The 5pπ level of ClLi¹⁹⁺ at R = 3 bohr

An electron in ℝ³ has H = −½Δ − 17/r_A − 3/r_B in atomic units, with A and B fixed 3 apart. In ξ = (r_A+r_B)/3 and η = (r_B−r_A)/3, 5pπ has axial angular momentum m = 1, 3 nodes in ξ and no node in η. We enclose the 5pπ eigenvalue E.

Bounds are rounded outwards (lower ones down, upper ones up). Gaps and percentages come from the printed numbers, unless stated otherwise.

At R = 0 the level is the 5p state of charge 20, at −8. At large R, 5pπ becomes A's n = 5 parabolic state with n₁ = 3, n₂ = 0, at −289/50. The multipole series −289/50 − 3/R + 135/(34R²) − 1125/(289R³) estimates −6.483, without proof.

With E = −(2/9)p², 2r_Ar_B(H−E) splits into
X = −∂(ξ²−1)∂ + 1/(ξ²−1) + p²(ξ²−1) − 60ξ on ξ > 1 and Y = −∂(1−η²)∂ + 1/(1−η²) + p²(1−η²) − 42η on |η| < 1.
Let α be X's fourth eigenvalue, and β Y's lowest. Both grow with p, and they cancel at the p of 5pπ. So any p and λ with α ≥ λ ≥ −β prove E ≥ −(2/9)p², and the reverse inequalities prove the reverse.

For a lower bound take p = 5.4 and λ = 15.2, and put ν = 60/2p = 50/9 and x = 10.8(ξ−1). Expand in Laguerre functions, f = √x e^(−x/2) Σ cₖLₖ⁽¹⁾(x), whose squared norms go as the binomials C(k+1,1). X is the diagonal 21.6(k+1) − ν(ν−1) − 60, plus D†D with D = x d/dx + x/2 − 41/9, minus 5.4/(x+21.6). D†D is a sum of squares that link neighbouring k. The last term is −1/4 plus more squares, since f²x/(x+21.6) is the minimum of (f−d)² + xd²/21.6 over a second series d with coefficients dₖ. Dropping the squares that reach k ≥ 5 can only lower X − 15.2. It leaves a diagonal tail ≥ 28.8 and this form, exact in the proof and rounded here:
−79.16c₀² − 115.1c₁² − 107.9c₂² − 57.43c₃² + 36.21c₄² + (4.056c₀ + 2c₁)² + 2(3.056c₁ + 3c₂)² + 3(2.056c₂ + 4c₃)² + 4(1.056c₃ + 5c₄)² + 0.25(c₀ − d₀)² + 0.5(c₁ − d₁)² + 0.75(c₂ − d₂)² + (c₃ − d₃)² + 1.25(c₄ − d₄)² + 0.02315(d₀ − d₁)² + 0.06944(d₁ − d₂)² + 0.1389(d₂ − d₃)² + 0.2315(d₃ − d₄)².
Gaussian elimination, here and below on the exact form, gives the pivots 0.273 (d₀), −62.7 (c₀), 0.591 (d₁), −91.3 (c₁), 0.950 (d₂), −73.4 (c₂), 1.35 (d₃), 3.52 (c₃), 1.43 (d₄), 10.7 (c₄). Each negative one counts an eigenvalue under λ, and with 3 negative pivots, α ≥ 15.2.

On series Σ (2l+1)uₗPₗ⁽¹⁾(η) of associated Legendre functions, Y + 15.2 has the form Σ C(l+1,2)[(2l+1)(l²+l−26.8)uₗ² + 42(l+2)(uₗ−uₗ₊₁)² + 29.16(l+2)(l+3)(uₗ−uₗ₊₂)²/(2l+3)]. Dropping the squares that reach l ≥ 9 leaves a tail ≥ 63.2 and this symmetric 8×8 band matrix:
l | diagonal | to l+1 | to l+2 | pivot
1 | 121.6 | −126 | −69.98 | 122
2 | 567.9 | −504 | −249.9 | 437
3 | 1796 | −1260 | −583.2 | 995
4 | 4531 | −2520 | −1113 | 1850
5 | 9925 | −4410 | −1884 | 3146
6 | 19668 | −7056 | −2939 | 5622
7 | 31788 | −10584 | – | 9367
8 | 41186 | – | – | 11271
With no negative pivot, β ≥ −15.2 and E ≥ −(2/9)(5.4)² ≥ −6.480.

For an upper bound keep every square, but set the coefficients with k ≥ 5 or l ≥ 9 to zero, which can only raise α and β. At p = 5.38, λ = 15 and ν = 1500/269, X − 15 gives
−79.25c₀² − 115.5c₁² − 108.6c₂² − 58.75c₃² + 34.16c₄² + (4.076c₀ + 2c₁)² + 2(3.076c₁ + 3c₂)² + 3(2.076c₂ + 4c₃)² + 4(1.076c₃ + 5c₄)² + 5(0.07621c₄)² + 0.25(c₀ − d₀)² + 0.5(c₁ − d₁)² + 0.75(c₂ − d₂)² + (c₃ − d₃)² + 1.25(c₄ − d₄)² + 0.02323(d₀ − d₁)² + 0.06970(d₁ − d₂)² + 0.1394(d₂ − d₃)² + 0.2323(d₃ − d₄)² + 0.3485d₄²,
with pivots 0.273 (d₀), −62.6 (c₀), 0.591 (d₁), −91.4 (c₁), 0.951 (d₂), −73.8 (c₂), 1.35 (d₃), 2.49 (c₃), 1.78 (d₄), −50.5 (c₄), so α < 15. Y + 15 gives Σ C(l+1,2)[(2l+1)(l²+l−27)uₗ² + 42(l+2)(uₗ−uₗ₊₁)² + 28.9444(l+2)(l+3)(uₗ−uₗ₊₂)²/(2l+3)], which is about −5549 at (u₁, u₂, u₃, u₄, u₅, u₆, u₇, u₈) = (100, 73, 45, 24, 11, 4, 2, 0). So β < −15 and E < −6.432.

Keeping N Laguerre and L Legendre terms, and tuning p, gives these bounds on E. The spreads are the distances between the two bounds on α, and on β, at the true p.
N | L | α spread | β spread | lower | upper | gap/(−E) | time
0 | 0 | – | – | −11.3 | none | – | 5 ms
5 | 2 | 0.0001 | 42 | −9.00 | −5.00 | 62% | 8 ms
5 | 4 | 0.0001 | 15 | −7.76 | −6.16 | 25% | 8 ms
5 | 6 | 0.0001 | 2 | −6.67 | −6.43 | 3.7% | 7 ms
5 | 8 | 0.0001 | 0.08 | −6.4705 | −6.4631 | 0.11% | 8 ms
5 | 10 | 0.0001 | 0.001 | −6.46398 | −6.46386 | 0.0019% | 8 ms
5 | 12 | 0.0001 | 7×10⁻⁶ | −6.463881 | −6.463869 | 0.00019% | 8 ms
6 | 12 | 9×10⁻⁷ | 7×10⁻⁶ | −6.46387546 | −6.46387471 | 1.2×10⁻⁵% | 9 ms
8 | 14 | 5×10⁻¹⁰ | 2×10⁻⁸ | −6.4638747897 | −6.4638747874 | 3.6×10⁻⁸% | 9 ms
The first row, with no squares, solves 16p + 30/p − 900/p² = 100.25. With long cuts but one whole group of squares omitted, the bound is −7.76 without D†D (20% too low), −7.45 without p²(1−η²) (15% too low), −7.17 without 42(1−η) (11% too low) and −6.4690 without the differences of the dₖ (0.079% too low). The estimate −6.483 was 0.30% too low.

Uncertified, the eigenfunctions of X and Y for 5pπ have ⟨ξ⟩ = 1.688, ⟨ξ²⟩ = 3.173, ⟨η⟩ = 0.849 and ⟨η²⟩ = 0.731. So ⟨1/r_A⟩ = (2/3)(1.688 + 0.849)/(3.173 − 0.731) = 0.693, ⟨1/r_B⟩ = (2/3)(1.688 − 0.849)/(3.173 − 0.731) = 0.229. Their unrounded values give ⟨−½Δ⟩ = 6.00 and, by the virial theorem, dE/dR = 0.16.

Changing B's charge at R = 3, cuts that reach a gap of 0.01% before rounding give:
Z_B | p | N | L | E
0 | 5.1 | 5 | 10 | [−5.7802, −5.7799]
0.75 | 5.2 | 5 | 10 | [−5.9505, −5.9501]
1.5 | 5.2 | 5 | 10 | [−6.1212, −6.1209]
2.25 | 5.3 | 5 | 10 | [−6.2923, −6.2921]
3 | 5.4 | 5 | 10 | [−6.4640, −6.4638]
3.75 | 5.5 | 5 | 10 | [−6.6362, −6.6359]
4.5 | 5.5 | 5 | 10 | [−6.8090, −6.8084]